The vorticity at which a superconducting ring nucleates in a non-uniform field

The linearized Ginzburg–Landau operator H = (−i∇ − A)² acts on the continuum ring 1/2 < r < 1, with ∂ψ/∂r = 0 at r = 1/2 and ∂ψ/∂r = −2ψ at r = 1. The field is B = 14 − 16r², in the hole too, so A_φ = 7r − 4r³. Which angular factor e^(imφ) has the lowest level E, and what is E?

Bounds are rounded outwards (lower ones down, upper ones up). Gaps come from the printed numbers.

The enclosed flux is Φ = 7r² − 4r⁴ quanta, and sector m has the potential (m − Φ)²/r². Since 1.5 ≤ Φ ≤ 3.0625, any m < 1 or m > 4 has a higher potential everywhere than the nearer of those two, and can't be lowest. Put r = 1/2 + ½x and call the radial function f(x). For f > 0 obeying the boundary conditions, a sector's lowest level lies within the range of Hf/f (Barta). When its numerator and denominator are expanded in x^j(1 − x)^(n − j), with n the larger degree, Hf/f is a weighted mean of the ratios of their coefficients. Numerical solutions suggest separating the sectors at 5.1.

m = 2: Hf = [−(16 + 32x + 16x²)f″ − (16 + 16x)f′ + (4 − 40x + 96x² + 36x³ − 75x⁴ − 28x⁵ + 14x⁶ + 8x⁷ + x⁸)f]/(4 + 8x + 4x²), with f′(1) = −f(1) and f′(0) = 0.
  f = 13 − 6x² − 2x³ + 5x⁴ − 2x⁵, f′ = −12x − 6x² + 20x³ − 10x⁴,
  Hf/f = (244 + 248x + 1128x² − 612x³ − 1291x⁴ − 180x⁵ + 1120x⁶ + 410x⁷ − 462x⁸ − 66x⁹ + 104x¹⁰ + 10x¹¹ − 11x¹² − 2x¹³)/(52 + 104x + 28x² − 56x³ − 20x⁴ + 24x⁵ + 4x⁶ − 8x⁷).
The ratios are 244/52 ≈ 4.69, 3420/780 ≈ 4.38, 23136/5332 ≈ 4.34, 97948/21988 ≈ 4.45, 283649/61020 ≈ 4.65, 583569/120348 ≈ 4.85, 867124/173596 ≈ 5.00, 935238/185516 ≈ 5.04, 730128/146976 ≈ 4.97, 408648/85320 ≈ 4.79, 161120/35296 ≈ 4.56, 43360/9856 ≈ 4.40, 7424/1664 ≈ 4.46, 640/128 ≈ 5.00, all below 5.1.

m = 1: Hf = [−(16 + 32x + 16x²)f″ − (16 + 16x)f′ + (4 + 40x + 104x² + 4x³ − 83x⁴ − 28x⁵ + 14x⁶ + 8x⁷ + x⁸)f]/(4 + 8x + 4x²).
  f = 5 − 3x² + x³, f′ = −6x + 3x²,
  Hf/f = (116 + 392x + 460x² − 240x³ − 687x⁴ − 48x⁵ + 323x⁶ + 41x⁷ − 65x⁸ − 10x⁹ + 5x¹⁰ + x¹¹)/(20 + 40x + 8x² − 20x³ − 4x⁴ + 4x⁵).
The ratios are 116/20 ≈ 5.80, 1668/260 ≈ 6.42, 10760/1508 ≈ 7.14, 40680/5152 ≈ 7.90, 99273/11524 ≈ 8.61, 162975/17728 ≈ 9.19, 182504/19148 ≈ 9.53, 138651/14528 ≈ 9.54, 69704/7592 ≈ 9.18, 21984/2604 ≈ 8.44, 3888/528 ≈ 7.36, 288/48 ≈ 6.00, all above 5.1.

m = 3: Hf = [−(16 + 32x + 16x²)f″ − (16 + 16x)f′ + (36 − 120x + 88x² + 68x³ − 67x⁴ − 28x⁵ + 14x⁶ + 8x⁷ + x⁸)f]/(4 + 8x + 4x²).
  f = 17 + 7x² − 31x³ + 31x⁴ − 15x⁵ + 3x⁶, f′ = 14x − 93x² + 124x³ − 75x⁴ + 18x⁵,
  Hf/f = (388 + 264x + 2788x² − 5424x³ + 5737x⁴ − 4156x⁵ + 569x⁶ + 2445x⁷ − 1850x⁸ − 37x⁹ + 412x¹⁰ − 77x¹¹ − 47x¹² + 9x¹³ + 3x¹⁴)/(68 + 136x + 96x² − 68x³ − 96x⁴ + 64x⁵ + 16x⁶ − 36x⁷ + 12x⁸).
The ratios are 388/68 ≈ 5.71, 5696/1088 ≈ 5.24, 41528/8052 ≈ 5.16, 189856/36444 ≈ 5.21, 593973/112456 ≈ 5.28, 1333790/249860 ≈ 5.34, 2211362/411808 ≈ 5.37, 2748637/511220 ≈ 5.38, 2575275/480292 ≈ 5.36, 1812892/339868 ≈ 5.33, 946284/178332 ≈ 5.31, 356112/67280 ≈ 5.29, 91488/17248 ≈ 5.30, 14336/2688 ≈ 5.33, 1024/192 ≈ 5.33, all above 5.1.

m = 4: Hf = [−(16 + 32x + 16x²)f″ − (16 + 16x)f′ + (100 − 200x + 80x² + 100x³ − 59x⁴ − 28x⁵ + 14x⁶ + 8x⁷ + x⁸)f]/(4 + 8x + 4x²).
  f = 3 − x², f′ = −2x,
  Hf/f = (332 − 504x + 204x² + 500x³ − 257x⁴ − 184x⁵ + 101x⁶ + 52x⁷ − 11x⁸ − 8x⁹ − x¹⁰)/(12 + 24x + 8x² − 8x³ − 4x⁴).
The ratios are 332/12 ≈ 27.67, 2816/144 ≈ 19.56, 10608/764 ≈ 13.88, 23828/2360 ≈ 10.10, 36339/4700 ≈ 7.73, 40358/6304 ≈ 6.40, 33322/5764 ≈ 5.78, 19904/3544 ≈ 5.62, 8064/1400 ≈ 5.76, 1984/320 ≈ 6.20, 224/32 ≈ 7.00, all above 5.1.

So the ground state has m = 2. Polynomials fitted to flatten Hf/f about the numerical energies, checked exactly, for it and for m = 3, which lies about 0.635 higher:
degree | E ≥ | E ≤ | m = 3 level ≥ | ≤ | E's gap/splitting | seconds
3 | 4.19 | 5.15 | 3.7 | 10.4 | 1.5 | 0.02
4 | 4.2 | 5.4 | 4.2 | 6.7 | 1.9 | 0.02
6 | 4.671 | 4.714 | 5.27 | 5.39 | 0.068 | 0.03
8 | 4.6912 | 4.6928 | 5.321 | 5.333 | 0.0025 | 0.04
11 | 4.692008 | 4.692040 | 5.32667 | 5.32684 | 5.0e-5 | 0.05
15 | 4.692023814 | 4.692023871 | 5.32675178 | 5.32675222 | 9.0e-8 | 0.07

The candidate sectors' lowest levels are about 8.028 (m = 1), 4.692 (m = 2), 5.327 (m = 3) and 9.525 (m = 4).

The lowest sector as B is scaled:
factor | m | lower | upper
0.3 | 1 | 4.2004 | 4.2005
0.55 | 1 | 4.2832 | 4.2833
0.85 | 2 | 4.3381 | 4.3382
1 | 2 | 4.6920 | 4.6921
1.1 | 3 | 4.9424 | 4.9425